Saturation field of competing exchange on the stacked trellis lattice, J = (0.5, 1, −1, 0.8)

Spins 1/2 sit on the infinite stacked trellis lattice (identical layers directly above each other). Its 3D cell has two sites (A1, A2), and A1(1,0,0) is A1 shifted by (1,0,0) cells. Each cell's seven bonds form four symmetry classes:
class 1, J₁ = 0.5: A1–A1(1,0,0), A2–A2(1,0,0) (in a layer, making chains)
class 2, J₂ = 1: A1–A2, A1–A2(1,0,0) (in a layer, making chains)
class 3, J₃ = −1: A1–A2(0,1,0) (in a layer, making dimers)
class 4, J₄ = 0.8: A1–A1(0,0,1), A2–A2(0,0,1) (between layers, making chains)
H = Σ J Sᵢ·Sⱼ − h Σ Sᶻᵢ counts each bond once, with ħ = 1. Bound h*, the least h at which the fully polarized state is a ground state.

Bounds are rounded outwards (lower ones down, upper ones up), and a tiny safety margin can shift even round values. Gaps come from the printed bounds.

Let p₁, p₂, p₃, p₄ average the singlet projector Π = 1/4 − S·S by class, and n average ν = 1/2 − Sᶻ. A cell's energy exceeds the polarized state's by −p₁ − 2p₂ + p₃ − 1.6 p₄ + 2hn. Since 0 ≤ Πᵢⱼ ≤ νᵢ + νⱼ, and the antiferromagnetic couplings sum to 4.6 at A1, h* ≤ 4.6.

Give a magnon, or one flipped spin, the amplitudes u = 1, −1 on A1, A2, changing sign with each step along the second or third axis. A bond's Π is then (Δu)²/2, and by class Σ(Δu)² is 0, 2 × 2² = 8, 0 and 2 × 2² = 8. So h* ≥ (8 + 0.8 × 8)/(2 × 2) = 18/5 = 3.6.

This optimized state lies below the polarized one for h under its entry, by interval arithmetic.
state | h* ≥
one magnon, with Bloch phases (120°, −120°, 180°) per cell | 3.849
A search for compact bound states of two, three or four magnons found none that beats one magnon.

Spread the coefficients of −p₁ − 2p₂ + p₃ − 1.6 p₄ + 2hn over a cluster to make an operator W, perhaps with added terms whose weights cancel over equivalent places. If W ≥ 0, then summing its symmetry copies shows that no state lies below the polarized one, so h* ≤ h. Here is one of 12 clusters tried with tuned weights, the best trade-off of bound and simplicity in its size range:
I, A1 with four of its seven neighbours and two further sites: A1, A2, A2(1,0,0), A1(0,0,1), A1(0,0,−1), A2(0,1,1), A2(0,1,−1)
The table has the best h at which a search by Newton's method certified each, to 0.001, with the number of free weights in brackets.
cluster | sites | equal weights | tuned weights | added pair terms | added three-site terms | gap relative to 3.849 | seconds
I | 7 | 7.847 | 3.851 (3) | 3.851 (5) | 3.851 (9) | 0.052% | 0.8

At h = 3.86, number the sites of I from 1 to 7 and share out these weights evenly:
Π, class 1, total −1: −1 over 2–3
Π, class 2, total −2: −2 over 1–2, 1–3
Π, class 3, total 1: 1 over 4–6, 5–7
Π, class 4, total −1.6: −1.6 over 1–4, 1–5
ν, total 7.72: 3.1 over 1; 3.02 over 2, 3; 1.6 over 4, 5; 0 over 6, 7
With 1 to 6 flipped spins, W's lowest levels are 0.00090, 0.086, 0.23, 0.40, 0.70, 2.6, and no other sector of flipped spins goes below the least of them. Interval Cholesky factorization proves W ≥ 0.00089 outside the polarized state, where it vanishes, so h* ≤ 3.86. The table's 3.851 comes from a separate certificate at that h, with the weights tuned to seven decimals.

The best upper bound is the table's entry for I with tuned weights, whose certificate isn't printed. So 3.849 ≤ h* ≤ 3.851. The two sides are only 0.002 apart.